A ground-state bootstrap for a spin-½ chain of period two with XYY, YIY, X and Z terms

Each cell n ∈ ℤ has two spins ½, with Pauli matrices (Xₙ, Yₙ, Zₙ) and (X′ₙ, Y′ₙ, Z′ₙ), and

H = Σₙ [X′ₙYₙ₊₁Y′ₙ₊₁ − 0.5 Y′ₙY′ₙ₊₁ + X′ₙ − 2 Z′ₙ].

Without a trial state, bound ⟨Z′ₙ⟩ and the energy per cell, e, in every translation-invariant ground state.

Bounds are rounded outwards (lower ones down, upper ones up). Widths and percentages come from the printed bounds.

A ground state is stationary and no local operator A can lower its energy, so ⟨[H, A]⟩ = 0 and ⟨A†[H, A]⟩ ≥ 0. For example,

[H, Xₙ] = 2i(−X′ₙ₋₁ZₙY′ₙ),
[H, Zₙ] = 2i(X′ₙ₋₁XₙY′ₙ),
[H, X′ₙ] = 2i(−2Y′ₙ + 0.5Y′ₙ₋₁Z′ₙ + 0.5Z′ₙY′ₙ₊₁ − X′ₙ₋₁YₙZ′ₙ),
[H, Z′ₙ] = 2i(−Y′ₙ − 0.5Y′ₙ₋₁X′ₙ − 0.5X′ₙY′ₙ₊₁ + X′ₙ₋₁YₙX′ₙ − Y′ₙYₙ₊₁Y′ₙ₊₁).

A semidefinite program over locally translation-invariant density matrices on five spins (ordered 1, 1′, 2, …) gives only ⟨Z′ₙ⟩ ≥ −1. Each line adds one equation, or the real part of one inequality, rescaled and with its strings translated to the origin. It was picked for its gain and brevity, from up to 12 violated ones tried at that step. Its value at the previous optimum and the program's new bound follow. Any last steps that gained almost nothing are left out.
- A = X′₁ + iY′₁: ⟨X′₁ − 4Z′₁ − Y′₁Y′₂ + 2X′₁Y₂Y′₂⟩ ≤ −4 (was 4.00), and now ⟨Z′ₙ⟩ ≥ 0.454.
- A = 2Z₁X′₁ + 2iZ₁Y′₁ + Z₁Z′₁: ⟨9X′₁ − 18Z′₁ + 4Y₁Y′₁ − 5Y′₁Y′₂ + 9X′₁Y₂Y′₂ − 2Z′₁Y₂Y′₂⟩ ≤ −20 (was −18.60), and now ⟨Z′ₙ⟩ ≥ 0.504.
- A = Y′₁: ⟨2X′₁ + Z′₁ + Z′₁Y₂Y′₂⟩ = 0 (was −0.53), and now ⟨Z′ₙ⟩ ≥ 0.538.
- A = X′₁Z₂ + 2iY′₁Z₂ + Z′₁Z₂: ⟨7X′₁ − 11Z′₁ − 2Y′₁Y′₂ + 3X′₁Y₂Y′₂ + Z′₁Y₂Y′₂⟩ ≤ −12 (was −10.90), and now ⟨Z′ₙ⟩ ≥ 0.641.

Starting afresh from ⟨Z′ₙ⟩ ≤ 1:
- A = Y′₁: ⟨2X′₁ + Z′₁ + Z′₁Y₂Y′₂⟩ = 0 (was 1.00), and now ⟨Z′ₙ⟩ ≤ 0.913.
- A = Y₁X′₁: ⟨4Y₁Y′₁ + 2X′₁Z′₂ − Y′₁Y₂Z′₂ − Y₁Z′₁Y′₂⟩ = 0 (was −1.33), and now ⟨Z′ₙ⟩ ≤ 0.869.

Starting afresh from e ≤ 2.501:
- A = 2X′₁Z₂ + 2iY′₁Z₂ + Z′₁Z₂: ⟨9X′₁ − 18Z′₁ − 5Y′₁Y′₂ + 9X′₁Y₂Y′₂ + 2Z′₁Y₂Y′₂⟩ ≤ −20 (was 22.60), and now e ≤ −2.086.
- A = Y₁ + iX′₁ − Y′₁: ⟨2X′₁ − 8Z′₁ − 4Y₁Y′₁ − 2X′₁Z′₂ − 2Y′₁Y′₂ + 4X′₁Y₂Y′₂ + Y′₁Y₂Z′₂ + Y₁Z′₁Y′₂⟩ ≤ −8 (was −5.67), and now e ≤ −2.135.
- A = X′₁Z₂ + 2iY′₁Z₂ + Z′₁Z₂: ⟨7X′₁ − 11Z′₁ − 2Y′₁Y′₂ + 3X′₁Y₂Y′₂ + Z′₁Y₂Y′₂⟩ ≤ −12 (was −10.96), and now e ≤ −2.168.

The state may be averaged over complex conjugation and over the Pauli strings that commute with H, which settles many equations. With the remaining ones that fit the window (for single strings A within it), and the inequalities of all A on k adjacent spins, the bounds are as follows. Widths are those of e, relative to the estimate |e| ≈ 2.40218 from the trial state below.

spins | k | equations | ⟨Z′ₙ⟩ | e | width / |e| | time
4 | 1 | 4 | 0.552 to 0.869 | −2.501 to −2.194 | 13% | 0.1 s
5 | 2 | 8 | 0.703 to 0.869 | −2.501 to −2.267 | 9.7% | 0.1 s
6 | 3 | 38 | 0.785 to 0.829 | −2.411 to −2.340 | 3.0% | 1 s
7 | 4 | 76 | 0.799 to 0.823 | −2.4110 to −2.387 | 1.0% | 11 s

A matrix-product state of bond dimension 16 has ⟨Z′ₙ⟩ = 0.8058 and proves e ≤ −2.40218. On seven spins:

conditions | ⟨Z′ₙ⟩
equations only | −0.840 to 0.832
equations, k = 1 | 0.739 to 0.832
equations, k = 2 | 0.765 to 0.832
equations, k = 3 | 0.785 to 0.829
equations, k = 4 | 0.799 to 0.823
e ≤ −2.40218 only | 0.746 to 0.856
equations, k = 4, e ≤ −2.40218 | 0.800 to 0.814

The interval from commutators, of width 0.024, is 4.6 times narrower than the one from the trial energy, of width 0.110. On seven spins positivity alone gives e ≥ −2.4110, and commutators add nothing to these digits. Without a trial state, the best bounds are 0.799 ≤ ⟨Z′ₙ⟩ ≤ 0.823 and −2.4110 ≤ e ≤ −2.387. They come from the first table's row for seven spins. The programs' certificates are not printed.